Temple's bound by hand for the lowest Pᵉ level of charges −1, −2, +4 with masses 8, 1, 72

Particles 1, 2 and 3 have charges −1, −2, +4 and masses 8, 1, 72, and move in continuous space. With ħ = 1,
H = p₁²/16 + p₂²/2 + p₃²/144 − 4/r₁ − 8/r₂ + 2/r₁₂,
where r₁ and r₂ are measured from particle 3 and p₃ = −p₁ − p₂.
The Pᵉ sector has L = 1 and even parity. It has no s orbitals, so its continuum starts at E∞ = −14.4, the 2p energy of the pair (1, 3), whose reduced mass is 7.2. Enclose its lowest level E₁ with a single exponential, relative to the binding energy B = E∞ − E₁.

Bounds are rounded outwards (lower ones down, upper ones up). Gaps and the final percentages come from the printed numbers.

Removing the recoil. Particle 3's kinetic energy and a share of particle 1's attraction form a hydrogenic problem, with no s wave in this sector, so p₃²/144 − 0.4/r₁ ≥ −72 × 0.4²/8. That leaves an atom with a fixed centre:
H ≥ H′ = p₁²/16 + p₂²/2 − 3.6/r₁ − 8/r₂ + 2/r₁₂ − 1.44

The next level. Removing the positive term 2/r₁₂ lowers the first levels to −22.4 (2p2p), −17.955… (2p3p) and −16.4 (2p4p). On 2p2p and 2p3p, r₁₂ has the matrix D ≈ [0.6527, −0.2147; −0.2147, 1.575], and by Cauchy–Schwarz 1/r₁₂ is at least the operator that is D⁻¹ on them and 0 elsewhere (Bazley's projection). Adding 2D⁻¹ to their energies gives [−19.192, 0.437; 0.437, −16.626], with eigenvalues −19.264 and −16.554. 2p4p and the higher states stay put, so, rounding down, E₂ ≥ −16.56. With no level in between, (H − E₁)(H + 16.56) ≥ 0, which is Temple's E₁ ≥ ⟨H⟩ − σ²/(−16.56 − ⟨H⟩) for a state with ⟨H⟩ < −16.56 and variance σ².

An uncorrelated function. Take φ = A exp(−14.4r₁ − 3r₂), with wⱼ = xⱼ + iyⱼ, A = w₁z₂ − z₁w₂ and θᵢ the angle at particle i:
Hφ/φ = −18.9625 − 23/(12r₂) + 2/r₁₂ − 0.6 cos θ₃.
Here ⟨1/r₂⟩ = 1.5, ⟨1/r₁₂⟩ ≈ 1.44378 and ⟨cos θ₃⟩ = 0, so ⟨H⟩ ≈ −18.96250 − 2.87500 + 2.88756 = −18.94994, which rounds up to −18.9499. Also ⟨1/r₁₂²⟩ ≈ 2.71283, ⟨1/r₂²⟩ = 3, ⟨1/(r₂r₁₂)⟩ ≈ 2.77276, ⟨cos² θ₃⟩ = 0.2 and ⟨cos θ₃/r₁₂⟩ ≈ 0.0843171. The covariances of 1/r₂, 1/r₁₂ and cos θ₃ are
[0.75000, 0.60709, 0; 0.60709, 0.62833, 0.084317; 0, 0.084317, 0.20000].
Weighted by the coefficients in Hφ/φ, the diagonal gives 2.7552 + 2.5133 + 0.0720 and the cross terms −4.8567, so σ² ≈ 0.4838. Subtracting 0.4838/2.3899 gives −19.1524 ≤ E₁ ≤ −18.9499.

A correlated function. Take φ = A exp(−14.4r₁ − 3.4r₂ + 0.3r₁₂):
Hφ/φ ≈ −20.310903 − 199/(180r₂) + 1.325/r₁₂ + 0.54 cos θ₁ + 1.02 cos θ₂ − 0.68 cos θ₃.
Here ⟨1/r₂⟩ ≈ 1.555980, ⟨1/r₁₂⟩ ≈ 1.482229, ⟨cos θ₁⟩ ≈ 0.2266984, ⟨cos θ₂⟩ ≈ 0.9601346 and ⟨cos θ₃⟩ ≈ −0.02000280, so ⟨H⟩ ≈ −20.310903 − 1.720222 + 1.963953 + 0.122417 + 0.979337 + 0.013602 = −18.951816, which rounds up to −18.9518. The covariances of 1/r₂, 1/r₁₂, cos θ₁, cos θ₂ and cos θ₃ are
[0.81536, 0.64023, 0.088921, −0.041692, 8.6859e-4; 0.64023, 0.65238, −0.0083287, −0.035275, 0.088921; 0.088921, −0.0083287, 0.19073, −0.0048993, −0.18218; −0.041692, −0.035275, −0.0048993, 0.0054827, −0.0057906; 8.6859e-4, 0.088921, −0.18218, −0.0057906, 0.19924].
Weighted by the coefficients in Hφ/φ, the diagonal gives 0.99658 + 1.14533 + 0.05562 + 0.00570 + 0.09213 and the cross terms −2.01761, so σ² ≈ 0.2778. Subtracting 0.2778/2.3918 gives −19.0680 ≤ E₁ ≤ −18.9518.

For scale, a separate calculation with 126 Hylleraas terms gives −18.962557 ≤ E₁ ≤ −18.962523, whose upper end gives B ≈ 4.56. These are several choices of exp(−αr₁ − βr₂ + γr₁₂), some tuned on a coarse grid:
choice | α, β, γ | E₁ ≤ | σ² | E₁ ≥ | gap/B
hydrogenic | 14.4, 3.9452…, 0 | −18.5826 | 3.68 | −20.41 | 0.40
tuned for ⟨H⟩ at γ = 0 | 14.2, 3, 0 | −18.9499 | 0.5175 | −19.1665 | 0.048
tuned for Temple at γ = 0 | 14.4, 3, 0 | −18.9499 | 0.4838 | −19.1524 | 0.044
tuned for ⟨H⟩ | 14.4, 3.2, 0.15 | −18.95458 | 0.3273 | −19.0913 | 0.030
tuned for Temple | 14.4, 3.4, 0.3 | −18.9518 | 0.2778 | −19.0680 | 0.025
exact cusps | 14.4, 3.9452…, 8/9 | −18.8976 | 1.097 | −19.367 | 0.10

One more term, ψ = (1 + t f) A exp(−14.4r₁ − 3.4r₂ + 0.3r₁₂), with t chosen for the lower bound:
f | t | E₁ ≤ | σ² | E₁ ≥ | gap/B
r₁₂² | −0.075 | −18.9396 | 0.274 | −19.0548 | 0.025
r₁r₂ cos θ₃ | 0.31 | −18.95777 | 0.181 | −19.0333 | 0.017
(r₁ − r₂)² | 0.048 | −18.9526 | 0.2671 | −19.0643 | 0.024
r₂² | 0.1 | −18.9466 | 0.2774 | −19.0629 | 0.026
The table leaves out f = r₁₂, r₁r₂, r₁, r₂ and (r₁₂ − r₂), each of which removes under 3% of the lower bound's error. For f = r₁r₂ cos θ₃, in Lehmann's form, E₁ ≥ −16.56 + ‖(H + 16.56)ψ‖²/⟨ψ|H + 16.56|ψ⟩ ≈ −16.56 − (5.999 − 0.4773t + 0.7328t²)/(2.392 + 0.02545t − 0.05893t²), which at t = 0.31 is at least −19.0333.

Measured from −18.962523, that function's upper bound is 0.10% of B higher and its lower bound 1.6% lower, against 75% without repulsion. Bazley's small matrix itself gives E₁ ≥ −19.27, which is 6.7% lower.